Pairing of 28 active nucleons in orbits of a spherical Nilsson potential: quasi-spin bounds

Above a frozen core, the model keeps seven levels (0i13/2, 1f7/2, 1f5/2, 2p3/2, 2p1/2, 0j15/2, 0i11/2) at ε = 0, 0.1, 3.4, 3.9, 5.3, 5.8, 6.2 MeV, with room for Ω = 7, 4, 3, 2, 1, 8, 6 time-reversed pairs. All 28 nucleons are paired (seniority 0). With p_j pairs in level j, and S₊ = Σ S_j₊ creating a pair in any state,
H = 0.2 p₂ + 6.8 p₃ + 7.8 p₄ + 10.6 p₅ + 11.6 p₆ + 12.4 p₇ − G S₊S₋, G = 0.1 MeV.
Bound the lowest energy E in this sector.

Bounds are rounded outwards (lower ones down, upper ones up), and the terms that go into them to the safe side. Gaps come from the printed numbers, unless stated otherwise.

The levels are quasi-spins 7/2, 2, 3/2, 1, 1/2, 4, 3, with S_j₊S_j₋ = p_j(Ω_j − p_j + 1). The Fermi sea p = (7, 4, 3, 0, 0, 0, 0) gives E ≤ 21.2 − 0.1·(7·1 + 4·1 + 3·1) = 19.8. The total quasi-spin is ≤ 31/2, so its Casimir gives S₊S₋ ≤ 14·18 = 252 and E ≥ 21.2 − 0.1·252 = −4. The state φ that attains 252 fills each level to 14/31, and has energy (14/31)·214.6 − 25.2 ≤ 71.717.

Cauchy–Schwarz. With weights w = 0.246, 0.185, 0.173, 0.127, 0.023, 0.149, 0.097 of sum 1, S₊S₋ ≤ Σ S_j₊S_j₋/w_j, so H ≥ Σ f_j(p_j) with convex f_j:
f₁ = −(0.1/0.246) p(8 − p), increments −2.846, −2.033, −1.220, −0.407, 0.407, 1.220, 2.033
f₂ = 0.2 p − (0.1/0.185) p(5 − p), increments −1.962, −0.881, 0.200, 1.281
f₃ = 6.8 p − (0.1/0.173) p(4 − p), increments 5.066, 6.222, 7.378
f₄ = 7.8 p − (0.1/0.127) p(3 − p), increments 6.225, 7.800
f₅ = 10.6 p − (0.1/0.023) p(2 − p), increments 6.252
f₆ = 11.6 p − (0.1/0.149) p(9 − p), increments 6.231, 7.573, 8.915, 10.258, 11.600, 12.942, 14.285, 15.627
f₇ = 12.4 p − (0.1/0.097) p(7 − p), increments 6.214, 8.276, 10.338, 12.400, 14.462, 16.524
The 14 smallest increments end at 6.222 (next: 6.225) and give p = (7, 4, 2, 0, 0, 0, 1), so E ≥ −2.8456 − 1.3622 + 11.2878 + 0 + 0 + 0 + 6.2144 ≥ 13.294.

Two-level pieces. Write H as a sum of six pieces, each with one step of the spectrum and a share of G, so that E is at least the sum of their minima. With q pairs above level k, a piece is tridiagonal in q, for two quasi-spins that Perron–Frobenius makes maximal.
k | piece | quasi-spins | q | lowest ≥
1 | 0.2 q − 0.001 S₊S₋ | 7/2, 12 | 7 to 14 | 1.2618
2 | 6.6 q − 0.035 S₊S₋ | 11/2, 10 | 3 to 14 | 17.3666
3 | 1 q − 0.019 S₊S₋ | 7, 17/2 | 0 to 14 | −0.5218
4 | 2.8 q − 0.036 S₊S₋ | 8, 15/2 | 0 to 14 | −1.9523
5 | 1 q − 0.008 S₊S₋ | 17/2, 7 | 0 to 14 | −0.5098
6 | 0.8 q − 0.001 S₊S₋ | 25/2, 3 | 0 to 6 | −0.1693
Piece 1 has diagonal (1.267, 1.452, 1.641, 1.834, 2.031, 2.232, 2.437, 2.646) and off-diagonal −0.001·(√952, √1728, √2250, √2464, √2340, √1872, √1078). Shifted by −1.2618, its pivots are 0.00520, 0.00712, 0.137, 0.556, 0.765, 0.967, 1.17, 1.4 > 0.
Piece 6 has diagonal (−0.168, 0.625, 1.422, 2.223, 3.028, 3.837, 4.65) and off-diagonal −0.001·(√1008, √1690, √2016, √1980, 40, √918). Shifted by 0.1693, its pivots are 0.00130, 0.0189, 1.50, 2.39, 3.20, 4.01, 4.8 > 0.
Summing all six, E ≥ 15.475.

Barta. No off-diagonal element of H is positive, so E is at least the least local energy Hψ/ψ of any ψ > 0. With the amplitude Π x_j^p_j on each placement of the 14 pairs, Hψ/ψ = Σ 2ε_j p_j − G[14 + (Σ p_j/x_j)(Σ (Ω_j − p_j) x_j)]. For x = 1, 1, 0.52, 0.26, 0.13, 0.13, 0.12, the five lowest of the 4,935 fillings p and the highest are
(7, 4, 3, 0, 0, 0, 0): 21.2 − 0.1·(14 + 16.7693·2.41) ≥ 15.758
(7, 4, 1, 2, 0, 0, 0): 23.2 − 0.1·(14 + 20.6154·2.93) ≥ 15.759
(7, 4, 2, 1, 0, 0, 0): 22.2 − 0.1·(14 + 18.6924·2.67) ≥ 15.809
(7, 4, 0, 2, 1, 0, 0): 27 − 0.1·(14 + 26.3847·3.32) ≥ 16.840
(7, 4, 1, 1, 1, 0, 0): 26 − 0.1·(14 + 24.4616·3.06) ≥ 17.114
(0, 3, 3, 2, 0, 0, 6): 111 − 0.1·(14 + 66.4616·9.17) ≥ 48.654
So E ≥ 15.758.

Pair vibrations (RPA). Close the lowest two levels, with eleven pairs and energy 0.8. Let b = S_j₋/√Ω_j above and S_j₊/√Ω_j below. Then b†b is at most the number of excitations and [b, b†] ≤ 1, so Bogoliubov's sum of squares for true bosons, if stable, still bounds H from below. The modes solve
7/z + 4/(z − 0.2) + 3/(6.8 − z) + 2/(7.8 − z) + 1/(10.6 − z) + 8/(11.6 − z) + 6/(12.4 − z) = 1/0.1.
At z = 6.1117 the left side is at most 1.14535 + 0.67663 + 4.35857 + 1.18463 + 0.22281 + 1.45765 + 0.95416 < 1/0.1, so this chemical potential is stable, and the roots below that are ≤ 0.1203 and 1.5156. Their shifts from the closed levels give the zero-point energy, and the three extra pairs count at the chemical potential, so E ≥ 0.8 + 3·6.1117 − (0.1203 − 0) − (1.5156 − 0.2) ≥ 17.699.

The projected BCS state (S₁₊ + 0.98 S₂₊ + 0.18 S₃₊ + 0.046 S₄₊ + 0.015 S₅₊ + 0.012 S₆₊ + 0.01 S₇₊)¹⁴|0⟩/14! has a squared norm of about 4.93×10⁻⁵, the t¹⁴ coefficient of (1 + t)⁷ (1 + 0.9604 t)⁴ (1 + 0.0324 t)³ (1 + 0.002116 t)² (1 + 0.000225 t) (1 + 0.000144 t)⁸ (1 + 0.0001 t)⁶. It has ⟨p⟩ ≈ 6.97, 3.98, 2.60, 0.299, 0.0169, 0.0870, 0.0454 and, from unrounded values, Σ 2ε_j⟨p_j⟩ ≤ 22.57819 and ⟨S₊S₋⟩ ≥ 34.09878, so E ≤ 22.57819 − 0.1·34.09878 ≤ 19.1684. Barta's least and greatest local energies Hψ/ψ for a converged ψ > 0 (4,935 components, 0.2 s) give 19.0838 ≤ E ≤ 19.0839, with ⟨p⟩ ≈ 6.96, 3.98, 2.54, 0.365, 0.0173, 0.0894, 0.0503. That upper bound is a gain of 0.7161 MeV on the sea, of which this projected state misses 12%.

The column G = 0.1 gives the gap from each lower bound above to 19.0839, as a share of that gain. The other two use their own gains, and retuned, unrounded bounds.
method | G = 0.025 | G = 0.1 | G = 0.4 | time
Casimir | 25939% | 3224% | 152% | <1 ms
Cauchy–Schwarz | 3499% | 809% | 74% | 0.2 s
two-level pieces | 1665% | 504% | 11% | 0.3 s
Barta | 892% | 464% | 24% | 0.1 s
bosons | 2.4% | 193% | 75% | 0.2 s